22 free fermions in a dodecomino

· A B · · ·
· C D E F G
H I J K L ·

A to L are unit squares. Spinless fermions fill the lowest 22 levels λₙ of the continuum −∇² in their union, which has hard walls. Bound each level and the total energy. Which level is sin πx sin πy?

Bounds are rounded outwards (lower ones down, upper ones up). Gaps and percentages come from the printed bounds.

With area 12, the Li–Yau bound on the sum is 2π×22²/12 ≥ 253.4. Cutting the region into rectangles, and freeing each side that isn't entirely wall, lowers every level. A rectangle's levels are π² times the sum of (half-waves/length)² along x and y:

piece | size | hard on | levels/π²
ABCDIJ | 2×3 | bottom, top | 0 + (1/3)² = 1/9; (1/2)² + (1/3)² = 13/36; 0 + (2/3)² = 4/9; (1/2)² + (2/3)² = 25/36; 0 + 1 = 1; 1 + (1/3)² = 10/9; (1/2)² + 1 = 5/4; 1 + (2/3)² = 13/9; 0 + (4/3)² = 16/9; 1 + 1 = 2; (1/2)² + (4/3)² = 73/36; (3/2)² + (1/3)² = 85/36; too high: (3/2)² + (2/3)² = 97/36
EFKL | 2×2 | bottom, top | 0 + (1/2)² = 1/4; (1/2)² + (1/2)² = 1/2; 0 + 1 = 1; (1/2)² + 1 = 5/4; 1 + (1/2)² = 5/4; 1 + 1 = 2; 0 + (3/2)² = 9/4; (1/2)² + (3/2)² = 5/2; (3/2)² + (1/2)² = 5/2; too high: 1 + (3/2)² = 13/4
G | 1×1 | right, bottom, top | (1/2)² + 1 = 5/4; too high: (3/2)² + 1 = 13/4
H | 1×1 | left, bottom, top | (1/2)² + 1 = 5/4; too high: (3/2)² + 1 = 13/4

Hard partitions raise every level:

piece | size | levels/π²
ABCDIJ | 2×3 | (1/2)² + (1/3)² = 13/36; (1/2)² + (2/3)² = 25/36; 1 + (1/3)² = 10/9; (1/2)² + 1 = 5/4; 1 + (2/3)² = 13/9; 1 + 1 = 2; (1/2)² + (4/3)² = 73/36; (3/2)² + (1/3)² = 85/36; (3/2)² + (2/3)² = 97/36; 1 + (4/3)² = 25/9; (1/2)² + (5/3)² = 109/36; (3/2)² + 1 = 13/4; too high: 1 + (5/3)² = 34/9
EFKL | 2×2 | (1/2)² + (1/2)² = 1/2; (1/2)² + 1 = 5/4; 1 + (1/2)² = 5/4; 1 + 1 = 2; (1/2)² + (3/2)² = 5/2; (3/2)² + (1/2)² = 5/2; 1 + (3/2)² = 13/4; (3/2)² + 1 = 13/4; too high: (1/2)² + 2² = 17/4
G, H | 1×1 | 1 + 1 = 2; too high: 1 + 2² = 5

Crouzeix–Raviart levels μₙ on triangles of diameter at most h give 1/λₙ ≤ 1/μₙ + (0.1893h)² (Liu). This proves λ₂₅ ≥ 33.9, which lets the Lehmann–Goerisch method turn 24 piecewise polynomial Ritz functions into lower bounds. Level by level, there are four lower bounds and two upper ones:

n | ≥ cut | ≥ enclosing 6×3 box | ≥ Liu | ≥ Lehmann | ≤ Ritz | ≤ partitioned
1 | 1.09 | 1.37 | 2.49 | 2.50100 | 2.50101 | 3.57
2 | 2.46 | 2.19 | 4.12 | 4.13872 | 4.13874 | 4.94
3 | 3.56 | 3.56 | 6.20 | 6.22709 | 6.22710 | 6.86
4 | 4.38 | 4.66 | 7.16 | 7.21254 | 7.21256 | 10.97
5 | 4.93 | 5.48 | 9.90 | 9.96680 | 9.96682 | 12.34
6 | 6.85 | 5.48 | 10.79 | 10.86824 | 10.86827 | 12.34
7 | 9.86 | 6.85 | 11.60 | 11.66497 | 11.66499 | 12.34
8 | 9.86 | 7.95 | 12.06 | 12.13693 | 12.13695 | 14.26
9 | 10.96 | 8.77 | 13.57 | 13.66556 | 13.66559 | 19.74
10 | 12.33 | 10.14 | 15.14 | 15.22782 | 15.22784 | 19.74
11 | 12.33 | 10.96 | 16.24 | 16.34241 | 16.34243 | 19.74
12 | 12.33 | 10.96 | 17.99 | 18.13643 | 18.13647 | 19.74
13 | 12.33 | 11.24 | 19.38 | 19.57052 | 19.57056 | 20.02
14 | 12.33 | 12.33 | 19.60 | 19.73920 | 19.73921 | 23.31
15 | 14.25 | 14.25 | 22.40 | 22.66244 | 22.66255 | 24.68
16 | 17.54 | 14.25 | 22.69 | 22.93543 | 22.93555 | 24.68
17 | 19.73 | 14.53 | 23.44 | 23.68186 | 23.68196 | 26.60
18 | 19.73 | 16.72 | 24.94 | 25.21079 | 25.21102 | 27.42
19 | 20.01 | 17.82 | 26.96 | 27.26763 | 27.26813 | 29.89
20 | 22.20 | 17.82 | 27.57 | 27.90030 | 27.90084 | 32.08
21 | 23.30 | 18.64 | 28.22 | 28.57329 | 28.57379 | 32.08
22 | 24.67 | 18.64 | 29.66 | 30.05198 | 30.05303 | 32.08

Below, bracketing sums the cut and partitioned columns, and the finer Liu row and the last row sum theirs. The other rows are separate runs. Rows with a polynomial degree use Lehmann–Goerisch and Ritz, on meshes that are plain or graded towards the re-entrant corners. Liu's totals are compared with the last upper bound.

method | size | total ≥ | total ≤ | gap/upper | time
bracketing | 4 and 4 pieces | 277 | 430 | 36% | –
Liu, h = 0.35 | 540 edges | 329.2 | – | 12% | 0.1 s
Liu, h = 0.088 | 9072 edges | 372.1 | – | 0.95% | 2.2 s
degree 2 | 157 functions | no bound, as Ritz value 24 is 35.44 | 392.3 | – | 20 ms
degree 3 | 379 functions | 370.1 | 376.8 | 1.8% | 60 ms
degree 3, graded | 685 functions | 372.9 | 376.3 | 0.90% | 90 ms
degree 5, graded | 2851 functions | 375.6819 | 375.6855 | 0.00096% | 0.3 s

The function sin πx sin πy vanishes on every grid line, so 2π² = 19.739… is an exact level. Only the enclosure of λ₁₄ contains it, so it is that level, and simple. It has 12 nodal domains, where Courant's theorem allows 14.